Thermal magnetization of the spin-½ Heisenberg antiferromagnet in a field on the diamond chain at T = 8

The infinite diamond chain has sites A, B and C in each cell (x). The bonds are A–B, A–B(−1), A–C, A–C(−1) and their translates, where a bare letter means cell 0. Each site has Pauli matrices σ = (X, Y, Z), and H is the sum of σᵢ·σⱼ over bonds and −2 Zᵢ over sites. Bound ⟨Z₁⟩, where spin 1 is on A, in any equilibrium state at temperature T = 8 that has all of H's symmetries.

Bounds are rounded outwards (lower ones down, upper ones up), unless marked "about". Gaps come from the printed numbers.

In equilibrium no local operator a can lower the free energy, which gives the energy–entropy balance ⟨a†[H,a]⟩/T ≥ ⟨a†a⟩ ln(⟨a†a⟩/⟨aa†⟩). The right side is convex, and so at least its tangent (1 + t)⟨a†a⟩ − c⟨aa†⟩ whenever c ≥ eᵗ.

Number the nearby sites 2 = B, 3 = B(−1), 4 = C, 5 = C(−1), 6 = A(1). Then [H, X₁] = −2iZ₁Y₂ + 2iY₁Z₂ − 2iZ₁Y₃ + 2iY₁Z₃ − 2iZ₁Y₄ + 2iY₁Z₄ − 2iZ₁Y₅ + 2iY₁Z₅ − 4iY₁ and [H, Z₁] = −2iY₁X₂ + 2iX₁Y₂ − 2iY₁X₃ + 2iX₁Y₃ − 2iY₁X₄ + 2iX₁Y₄ − 2iY₁X₅ + 2iX₁Y₅, and so on. Symmetry, with complex conjugation, reduces the averages needed below to m₁ = ⟨Z₁⟩, m₂ = ⟨Z₂⟩, m₃ = ⟨X₁X₂⟩, m₄ = ⟨Z₁Z₂⟩, m₅ = ⟨Z₂Z₃⟩ and m₆ = ⟨X₂X₃⟩. Each inequality is scaled to whole numbers.

For a lower bound:
a = X₂ − iY₂ has ⟨a†a⟩ = 2 + 2m₂, ⟨aa†⟩ = 2 − 2m₂ and ⟨a†[H,a]⟩ = 8 − 8m₁ + 8m₂ − 8m₃ − 8m₄, and with t = 1, c = 11/4 gives 5 − 2m₁ − 17m₂ − 2m₃ − 2m₄ ≥ 0.
a = X₁ + iY₁ has ⟨a†a⟩ = 2 − 2m₁, ⟨aa†⟩ = 2 + 2m₁ and ⟨a†[H,a]⟩ = −8 + 8m₁ + 16m₂ − 16m₃ − 16m₄, and with t = 1, c = 11/4 gives 1 + 21m₁ + 4m₂ − 4m₃ − 4m₄ ≥ 0.
The positive operator (1 + Z₂Z₃)(1 + Z₁Z₃) gives 1 + 2m₄ + m₅ ≥ 0.
The positive operator (1 + X₂X₃)(1 + X₁X₃) gives 1 + 2m₃ + m₆ ≥ 0.
The positive operator (1 − X₂X₃)(1 − Y₂Y₃) gives 1 − m₅ − 2m₆ ≥ 0.
Added with weights 2, 9, 10, 20, 10, these make 59 + 185m₁ + 2m₂ − 20m₄ ≥ 0. As no m exceeds 1 in size, m₁ ≥ −81/185, about −0.438.

For an upper bound:
a = X₂ + iY₂ has ⟨a†a⟩ = 2 − 2m₂, ⟨aa†⟩ = 2 + 2m₂ and ⟨a†[H,a]⟩ = −8 + 8m₁ + 8m₂ − 8m₃ − 8m₄, and with t = 1/4, c = 9/7 gives −13 + 14m₁ + 85m₂ − 14m₃ − 14m₄ ≥ 0.
a = X₁ − iY₁ has ⟨a†a⟩ = 2 + 2m₁, ⟨aa†⟩ = 2 − 2m₁ and ⟨a†[H,a]⟩ = 8 + 8m₁ − 16m₂ − 16m₃ − 16m₄, and with t = 3/2, c = 9/2 gives 5 − 13m₁ − 2m₂ − 2m₃ − 2m₄ ≥ 0.
The positive operator (1 − Z₃)(1 − Z₁) gives 1 − m₁ − m₂ + m₄ ≥ 0.
Added with weights 1, 18, 49, these make 126 − 269m₁ − 50m₃ − m₄ ≥ 0. As no m exceeds 1 in size, m₁ ≤ 177/269, about 0.658.

Imposing this for every a on k connected sites, at 12 equally spaced t up to ±1.1, with stationarity and positive density matrices on k + 1 sites, is a semidefinite program. Gaps are relative to a 14-site cluster's uncertified 0.13.
k | shapes of k sites | unknown averages | m₁ ≥ | m₁ ≤ | gap | time
1 | 2 | 4 | −0.494 | 0.602 | 843% | 0.2 s
2 | 1 | 24 | −0.070 | 0.321 | 301% | 0.2 s
3 | 4 | 82 | 0.015 | 0.244 | 176% | 7 s

At k = 3, the range is [−1.000, 1.000] without the balance inequalities, [−0.434, 0.459] with only the negative t, [0.005, 0.250] with only the positive t, and [0.011, 0.253] with four t up to ±0.9. Leaving out stationarity gives [0.008, 0.254]. At other temperatures, with the t spaced to suit, it is [0.048, 0.062] at T = 32, [0.067, 0.121] at T = 16, [−0.293, 0.475] at T = 4 and [−0.687, 0.610] at T = 2.